A random-field ferromagnet on the square-octagon lattice, repeating every 16 sites

The infinite square-octagon lattice consists of the integer points (x, y) with exactly one coordinate divisible by 3, with metric R² = x² + y². Spins σ = ±1 have H = −Σ J σσ′ − Σ η σ, with bonds on the pairs at R² = 1 and those at 2. The couplings have periods (6,0) and (0,6). A cell's sites are a (1,0), b (2,0), c (4,0), d (5,0), e (0,1), f (3,1), g (0,2), h (3,2), i (1,3), j (2,3), k (4,3), l (5,3), m (0,4), n (3,4), o (0,5), p (3,5). Two letters name a bond, which may cross into the next cell. Unless listed, J = 1 and η = 0.

Sample 1: η = −1 on b, k, l; η = 1 on n; η = 2 on c, e, h, o; η = −3 on p; η = 3 on i.
Sample 2: η = −1 on c; η = 2 on k, o; η = −3 on b, h.
Sample 3: η = 1 on e, i, k; η = −2 on f; η = 2 on n, o; η = −3 on b, g, m.
Sample 4: η = −2 on e, f; η = 3 on a, b.

Bound each sample's ground-state energy per cell, E₀, over all configurations of the infinite lattice.

Per cell, E = −S + 2W, where S is the sum of the strengths |J| and |η|, and W is that sum over the broken (positive) terms. A path of bonds between opposite fields, written [a…b], must break a bond or an end's field. If such paths are weighted so that those through each term add to at most its strength, their total weight is at most W. Those tried here repeat no letter and have at most 6 terms.

Sample 1 has S = 42. Its shortest candidates have 3 terms ([cp], [hk], [kn], [np]), and the best weights give W ≥ 3. Breaking cp, hk, n in every cell (a single letter is a field) would pay for these, but gives [bae] no break. Allowing up to 4, 5 terms (16, 36 candidates) gives 5, 6.
The certificate puts weight 1 on [cp], [hk], [np], [bae], [iml], [cfbp]. So E₀ ≥ −42 + 2·6 = −30.
Setting σ = +1 on the whole cell breaks b, k, l, p, so W = 6 and E₀ = −30. The shortest paths proved 50% of W. A ground state can break terms with spare strength only at zero density, and here these are ao, cd, de, do, eg, fh, gi, gl, hj, ij, jn, kl, kn, mo, e, h, i, o.

Sample 2 has S = 35. Its shortest candidate has 3 terms ([hk]), and the best weights give W ≥ 1. Breaking hk in every cell would pay for it, but gives [bao] no break. Allowing up to 4, 5 terms (3, 8 candidates) gives 3, 4.
The certificate puts weight 1 on [hk], [bao], [cdo], [hjnk]. So E₀ ≥ −35 + 2·4 = −27.
Setting σ = −1 on the whole cell breaks k, o, so W = 4 and E₀ = −27. The shortest paths proved 25% of W. Strength is spare on ae, bf, bp, cf, cp, de, eg, fh, gi, gl, ij, im, kl, lm, mo, np, b, h.

Sample 3 has S = 42. Its shortest candidates have 3 terms ([eg], [gi], [im], [mo]), and the best weights give W ≥ 3. Breaking eg, mo, i in every cell would pay for these, but gives [bae] no break. Allowing up to 4, 5 terms (10, 35 candidates) gives 6, 7.
The certificate puts weight 1 on [eg], [im], [mo], [bao], [bpn], [klm], [fhjn]. So E₀ ≥ −42 + 2·7 = −28.
Setting σ = −1 on the whole cell breaks e, i, k, n, o, so W = 7 and E₀ = −28. The shortest paths proved 43% of W. Strength is spare on ae, bf, cd, cf, cp, de, do, gi, gl, hk, ij, kn, b, f, g.

Sample 4 has S = 34. Its shortest candidates have 3 terms ([ae], [bf]), and the best weights give W ≥ 2. Breaking ae, bf in every cell would pay for these, but gives [aode] no break. Allowing up to 4, 5 terms (4, 6 candidates) gives 2, 4.
The certificate puts weight 1 on [ae], [bf], [aode], [bpcf]. So E₀ ≥ −34 + 2·4 = −26.
Setting σ = +1 on the whole cell breaks e, f, so W = 4 and E₀ = −26. The shortest paths proved 50% of W. Strength is spare on ab, cd, eg, fh, gi, gl, hj, hk, ij, im, jn, kl, kn, lm, mo, np, a, b.

All this took 0.08 s.